Delsarte–Yudin and Cohn–Woo three-point bounds for 29 axes on ℝP⁴ with the Riesz repulsion 1/r⁵

N = 29 undirected axes in ℝ⁵ act as classical particles. Two at an angle θ have the distance r = sin θ. The energy E sums 1/r⁵ over all 406 pairs, and E₀ is its minimum.

Bounds are rounded outwards (lower ones down, upper ones up). The percentages that pairs and triples leave or close come from the printed bounds.

With t = cos²θ, a pair has f(t) = 1/(1 − t)^(5/2). The zonal polynomials of ℝP⁴ are P₁ = (5t − 1)/4, P₂ = (21t² − 14t + 1)/8, P₃ = (429t³ − 495t² + 135t − 5)/64, P₄ = (2431t⁴ − 4004t³ + 2002t² − 308t + 7)/128, … By the addition theorem, each structure factor S_k = 1 + (2/29) Σ_pairs P_k(t) is a sum of squares. For h = Σ c_k P_k,
E = 420.5 c₀ − 14.5 h(1) + Σ_pairs (f − h) + 14.5 Σ_(k≥1) c_k S_k,
so E₀ ≥ 420.5 c₀ − 14.5 h(1) if h ≤ f and c₁, c₂, … ≥ 0.

Where should h touch f? The uniform moments are ⟨t^j⟩ = 1/5, 3/35, 1/21, … If S₁ to S_m vanished, a particle's 28 partners would have Σ t^j = 29⟨t^j⟩ − 1 = 24/5, 52/35, 8/21, … up to j = m. Rule m, the Gauss or Radau quadrature for these sums, puts w partners at each root t of a polynomial. As f's derivatives are nonnegative, its Hermite interpolant there is an h ≤ f. Each has c_k ≥ 0, and proves E₀ ≥ 14.5 Σ w f. The last column is the rule's own 1 + Σ w P_(m+1)(t), which no real configuration can make negative. All entries are calculated from the unrounded t and w.
m | polynomial | t (w) | f(t) | lower bound | S_(m+1)
1 | 35t − 6 | 6/35 (28) | 1.600 | 649 | −1.7
2 | t(42t − 13) | 0 (12.49), 0.310 (15.51) | 1.000, 2.524 | 748.7 | 0.53
At m = 3, 147t² − 28t − 3 has a root outside (0, 1). Rule 2 has S₄ = 2.5, S₅ = −0.26, S₆ = 1.3, S₇ = 1.2, S₈ = 0.99. Imposing S_k ≥ 0 up to k = 14 gives 751.1.

For an explicit h of degree 2, round the nodes to 0, 0.3, 0.3 (doubled where h is tangent). Calculated unrounded and shown to 3 decimals, f's divided differences are
order 0: 1, 2.439, 2.439
order 1: 4.797, 8.712
order 2: 13.047
h = 1 + 4.797t + 13.047t(t − 0.3)
= 1 + 0.883t + 13.047t²
= 2.295 + 7.665 P₁ + 4.97 P₂.
Here f − h = t(t − 0.3)² f⁽³⁾(ξ)/6 ≥ 0, h(1) = 14.93 and E₀ ≥ 748.

Could real particles follow rule 2? Call its shells A, B. The polynomials ℓ_a = Σ ℓ_ak P_k that are 1 on shell a and 0 on the others are 0.3538 − 2.5846 P₁, 0.6462 + 2.5846 P₁. Sums of their products would be uniform averages, so a pair in shell c, at t, would carry 29 Σ ℓ_ak ℓ_bk P_k(t)/n_k − ℓ_a(1)δ_bc − ℓ_b(1)δ_ac triangles with the other sides a and b, where n_k = 1, 14 counts harmonics. The table uses the unrounded t and ℓ.
ab on c | Gram determinant (best signs) | count
AA on A | 1 | 4.633
AB on A | 0.69 | 6.859
BB on A | 0.381 | 8.649
AA on B | 0.69 | 5.525
AB on B | 0.381 | 6.967
BB on B | 0.416 | 7.541
The counts aren't all integers.

For three distinct particles x, y, z let u = x·y, v = x·z, p = y·z − uv and q = (1 − u²)(1 − v²). The zonal polynomials of the azimuths about x become Q₀ = 1, Q₁ = p, Q₂ = (4p² − q)/3, Q₃ = 2p³ − pq, Q₄ = (16p⁴ − 12p²q + q²)/5, Q₅ = (16p⁵ − 16p³q + 3pq²)/3, … Averaged over triples, for i, j of the parity of k, M_k[i, j] = 27⟨u^i v^j Q_k⟩ + ⟨u^(i+j) (1 − u²)^k⟩ is positive semidefinite, by the same addition theorem, and the Gram determinant requires q ≥ p². A semidefinite program adds this up to total degree D, and interval arithmetic verifies its bound (D = 24 lost precision and is left out).
D | moments | nearest shells t (w) with w > 0.06, uncertified | lower bound | seconds
8 | 14 | 0.01 (13.1), 0.32 (14.9) | no gain | 0.2
12 | 33 | 0 (9.1), 0.03 (4.1), 0.32 (14.7), 0.39 (0.1) | 751.6 | 0.2
16 | 63 | 0 (9.3), 0.04 (3.6), 0.13 (1.2), 0.33 (13.8) | 754.65 | 1.7
20 | 107 | 0.0003 (10.3), 0.03 (1), 0.1 (3), 0.27 (0.7), 0.33 (13) | 755.16 | 5.2

The best of 1000 numerical descents has, numerically, 15 kinds of site, with t from 0 to 0.417. Its verified energy gives 755.16 ≤ E₀ ≤ 764.56. Pairs alone leave 1.8% of the upper bound. Triples close 0% of that at D = 8, 3.7% at D = 12, 26.4% at D = 16 and 30.2% at D = 20, leaving 1.2%.

At D = 16 the gain over pairs (uncertified) falls to 83% without q ≥ p², 35% without M₁, 26% without M₂, 23% without M₃, 64% without M₄ and 68% without M₅. It stays above 95% without M₀. These tests don't cover the other constraints. At D = 20, S₁ to S₆ are 0.00013, 0.010, 0.63, 2.2, 0.13, 1.1 in the relaxed optimum and 0.0012, 0.036, 0.71, 2.0, 0.36, 1.0 in the trial. On the trial, the certificate's slack comes from penalized triangles (25%), M₂ (24%), M₄ (19%), M₅ (17%), M₃ (10%) and smaller terms (5%). No pair's slack can exceed the gap, so interval bounds on it show that a ground state has every r ≥ 0.41.